Rydberg blockade on a 36-site patch of the Lieb lattice, at detuning Δ = 1

36 atoms sit on a square grid of spacing 1 (dots are empty):
  .  .  .  .  1  .  .  .  .
  .  .  .  .  2  .  .  .  .
  .  .  3  .  4  .  5  .  .
  .  6  7  8  9 10 11 12  .
  .  . 13  . 14  . 15  .  .
 16 17 18 19 20 21 22 23 24
  .  . 25  . 26  . 27  .  .
 28 29 30 31 32 33 34  .  .
  .  . 35  . 36  .  .  .  .
A radius of 1.6 blockades 72 pairs. No such pair may be doubly excited. In units of half the Rabi frequency, H = −Σ σˣᵢ − Δk on the allowed configurations, where k counts excited atoms and Δ = 1. Bound the lowest energy E₀.

Bounds, including those on Hψ/ψ, ⟨k⟩ and the cliques' levels, are rounded outwards (lower ones down, upper ones up). Widths come from the printed bounds.

Keeping the blockade only inside the cliques {1,2}, {3,8}, {4,9,10}, {5,11,12}, {6,7,13}, {14,20,21}, {15,22,23}, {16}, {17,18,25}, {19,26}, {24}, {27,33,34}, {28}, {29,30,35}, {31,32,36} enlarges the space, which can only lower the energy. Each clique is then a superatom whose drive grows as √size, with lowest level −(1 + √(1 + 4×3))/2 > −2.303, −(1 + √(1 + 4×2))/2 = −2 and −(1 + √(1 + 4×1))/2 > −1.619, so E₀ ≥ −9×2.303 − 3×2 − 3×1.619 = −31.584. Keeping it inside the larger parts {1…18} and {19…36}, with 2256 and 2038 states, certified diagonalization gives E₀ ≥ −14.007 − 13.833 = −27.84.

Off-diagonal elements are ≤ 0, so E₀ ≥ min Hψ/ψ for any ψ > 0 (Barta). The N(k) configurations with k excitations leave at most F(k) atoms free to be excited. Take ψ = 0.86ᵏ. Then Hψ/ψ (last column) is lowest for an excited set that leaves the most free:
k | N | F | −k/0.86 − k − 0.86F ≥
0 | 1 | 36 | −30.96
1 | 36 | 34 | −31.41
2 | 558 | 32 | −31.85
3 | 4921 | 30 | −32.29
4 | 27,499 | 28 | −32.74
5 | 102,644 | 25 | −32.32
6 | 262,823 | 22 | −31.9
7 | 466,559 | 20 | −32.34
8 | 573,364 | 17 | −31.93
9 | 481,894 | 14 | −31.51
10 | 270,686 | 12 | −31.95
11 | 98,123 | 9 | −31.54
12 | 21,902 | 7 | −31.98
13 | 2846 | 5 | −32.42
14 | 195 | 3 | −32.86
15 | 5 | 0 | −32.45
So this ψ gives E₀ ≥ −32.86. From above, ψ = 0.9ᵏ weights the rows by N×0.81ᵏ ≈ 1, 29.2, 366, 2615, 11,837, 35,790, 74,229, 106,734, 106,246, 72,330, 32,909, 9663, 1747, 184, 10.2, 0.212. The unrounded weights give ⟨k⟩ ≥ 7.449, so E₀ ≤ −(1 + 2/0.9)⟨k⟩ ≤ −24.00.

Now let ψ be any function of k. Barta gives E₀ ≥ −31.86 if every ratio r(k) = ψ(k+1)/ψ(k) has F(k)r(k) ≤ 31.86 − k − k/r(k−1). Rounding each down:
  r(0) = 31.86/36 → 0.885
  r(1) = (31.86 − 1 − 1/0.885)/34 → 0.8744
  r(2) = (31.86 − 2 − 2/0.8744)/32 → 0.8616
  r(3) = (31.86 − 3 − 3/0.8616)/30 → 0.8459
  then 0.8261, 0.8322, 0.8477, 0.8301, 0.8366, 0.8644, 0.8576, 0.8926, 0.9165, 0.9351, 0.9627
and finally 31.86 − 15 − 15/0.9627 ≈ 1.3 ≥ 0. This is a tridiagonal eigenproblem with squared off-diagonals (k+1)F(k) = 36, 68, 96, 120, 140, 150, 154, 160, 153, 140, 132, 108, 91, 70, 45. Rayleigh's upper bound replaces F(k) by its mean (k+1)N(k+1)/N(k), giving 36, 62.0, 79.4, 89.4, 93.3, 92.2, 87.0, 78.7, 68.1, 56.2, 43.9, 32.1, 22.0, 13.4, 5.77.

Barta's and Rayleigh's bounds, each optimized separately, with parameters counted after symmetry and widths relative to the 9.07 that driving provably gains below −15:
  ψ(k), from the two tridiagonal eigenvalues (15 parameters): [−31.86, −24.07], 86%
The larger parts do better from below, and narrow that to [−27.84, −24.07], 42%.

Elsewhere ψ(k) gives [−8.09, −7.25] at Δ = −4, [−23.48, −17.81] at Δ = 0, [−42.56, −33.76] at Δ = 2 and [−302.20, −300.28] at Δ = 20. For large Δ the ends approach −15Δ − 45/Δ and −15Δ − 5.77/Δ.